The dipole moment μ_z of CSe from energy bounds alone

CSe has a bond of 1.68 Å, with z pointing from C to Se. Ĥ is the Coulomb Hamiltonian of 10 electrons (30 more are frozen) in 8 orbitals: 8σ² 9σ² 10σ² 4π⁴ of Hartree–Fock (RHF) in cc-pVTZ, and the 3 virtual combinations closest to the STO-3G space. Its rounded integrals define a finite-basis problem, not the continuum one. Energies are in mEh, with totals counted from E(RHF) = −2437.669 Eh. The Fock levels are 8σ −1037 (60% on Se), 9σ −678 (59% on Se), 10σ −451 (71% on C), 4π −423 (74% on Se), 5π 126 (74% on C) and 11σ 458 (52% on Se). Percentages are uncertified weights of orbitals on atoms and, below, of vectors in excitations i → a of the RHF determinant (only the largest are listed).

ψ is the lowest of 328 ¹A₁ states (in C₂v), and A is the dipole moment μ_z, Σqz over all charges q, about the centre of nuclear charge (in D). Operators are projected on these states. Enclose ⟨A⟩ in ψ from the concavity of the lowest energy of Ĥ + λA, using a sharp floor under the second level and these trial states, found anew at each λ in fixed orbitals: configuration interaction truncated by excitation rank. Bounds are rounded outwards. Widths are taken from the printed bounds; other table entries, intermediate steps and diagnostics use unrounded values.

As exceptions, the worked example's bounds on ⟨A⟩, its δ, each λ* and ratios quoted in the text come from the printed numbers. The Ritz bound U is rounded up, and Temple's L down.

Shell by shell, RHF gives −20.155 (frozen electrons) + 2×2.304 (8σ) + 2×1.113 (9σ) + 2×5.201 (10σ) + 4×1.154 (4π) ≈ 1.70. A's spectrum lies between A₋ = −20.3 and A₊ = 37.2. With ψ as a trial state, the lowest ¹A₁ level of Ĥ + λ(A − 1.7) obeys E₀(λ) ≤ E₀(0) + λ(⟨A⟩ − 1.7). So ⟨A⟩ is enclosed by a Ritz bound U ≥ E₀(0) and Temple's L = E − σ²/(β − E) ≤ E₀(±λ), where E and σ are a trial state's mean energy and spread. β is the second level (at λ = 0, 89% 4π → 5π) rounded down, and is proved by an untimed Cholesky factorization after lifting the lowest state. λ is in mEh per D.

CISDTQ (251 functions) has U = −100.50. At λ = 10, L = −100.338 − 46.552²/(131 + 100.338) ≈ −109.71, so ⟨A⟩ ≥ 1.7 + (−109.71 + 100.50)/10 ≈ 0.7. At λ = −10, L = −113.929 − 38.726²/(118 + 113.929) ≈ −120.40, so ⟨A⟩ ≤ 1.7 + (−100.50 + 120.40)/10 ≈ 3.7.
λ | E | σ | β | L | ⟨A⟩
−50 | −294.81 | 50.1 | −41 | −304.70 | ≤ 5.8
−20 | −140.35 | 30.8 | 96 | −144.36 | ≤ 3.9
−10 | −113.93 | 38.7 | 118 | −120.40 | ≤ 3.7
−5 | −105.57 | 42.3 | 125 | −113.34 | ≤ 4.3
−2 | −102.13 | 44.0 | 128 | −110.56 | ≤ 6.8
0 | −100.50 | 44.9 | 130 | −109.26 | –
2 | −99.40 | 45.7 | 131 | −108.45 | ≥ −2.3
5 | −98.75 | 46.4 | 132 | −108.07 | ≥ 0.1
10 | −100.34 | 46.6 | 131 | −109.71 | ≥ 0.7
20 | −113.61 | 43.7 | 123 | −121.69 | ≥ 0.6
50 | −234.11 | 37.4 | 39 | −239.23 | ≥ −1.1

Summed over excited states, the uncertified curvature −E₀″(0) is χ = 2×2.63²/357 (65% 4π → 5π) + 2×3.49²/608 (43% 10σ → 11σ) + 2×2.40²/744 (59% 10σ 4π → 5π 11σ) + 2×2.28²/823 (37% 9σ → 11σ) + … ≈ 0.131. If the uncertainty δ = U − L(0) = 8.76 and χ stayed constant, ±λ would give a width of 2δ/λ + χλ, which is least, 3.0, at λ* = √(17.52/0.131) ≈ 12. Of the actual 3.0, rounding aside, about 50% comes from the errors of L, 45% from curvature and the rest from the error of U.

For each trial space, trying round λ in a range set by λ*, the excitation gap and A's spread, and with the width in units of 0.671, the distance from RHF's 1.698 to the uncertified true 2.369:
trial | dimension | ms each | δ | λ* | best λ tried | lower | upper | width
RHF | 1 | <0.1 | 980 | 120 | ±20 | A₋ | A₊ | 86
CISD | 44 | 0.3 | 98 | 39 | 50, −20 | −4 | 9 | 19
CISDT | 127 | 0.6 | 46 | 27 | 20, −50 | −0.5 | 6.4 | 10
CISDTQ | 251 | 2 | 8.8 | 12 | ±10 | 0.7 | 3.7 | 4.5
CISDTQ5 | 309 | 3 | 0.40 | 2.5 | ±2 | 2.03 | 2.71 | 1.0

From CISDTQ to CISDTQ5, δ shrinks 22-fold and the width 4.4-fold. The RHF value, 1.698, is first excluded by CISDTQ5, and that proves that correlation in this space raises ⟨A⟩ by 0.33 to 1.02 D. ⟨A⟩ is positive, as CISDTQ is the first to prove, so that the C end is the negative one. Of the uncertified shift, 0.671, changes of occupation (chiefly 9σ −0.023, 10σ −0.038, 4π −0.122, 5π +0.158 and 11σ +0.034) supply 0.434. The other 0.237 is off-diagonal, A_pq times the density matrix, with its largest terms from 4π–5π (4×3.38×0.0576 ≈ 0.78) and 10σ–11σ (2×3.13×(−0.0631) ≈ −0.40).

Varying C–Se, with new orbitals but λ kept near its best value above, CISDTQ5 gives:
C–Se | RHF value | β − U | δ | λ | lower | upper
1.50 Å | 2.56 | 295 | 0.26 | ±2 | 2.74 | 3.22
1.68 Å | 1.7 | 231 | 0.40 | ±2 | 2.03 | 2.71
2.00 Å | 0.06 | 141 | 2.1 | ±5 | 0.3 | 2.1
2.30 Å | −1.37 | 83 | 5.4 | 10, −5 | −1.4 | 2.0
2.70 Å | −2.19 | 29 | 2.6 | ±5 | −1.5 | 1.0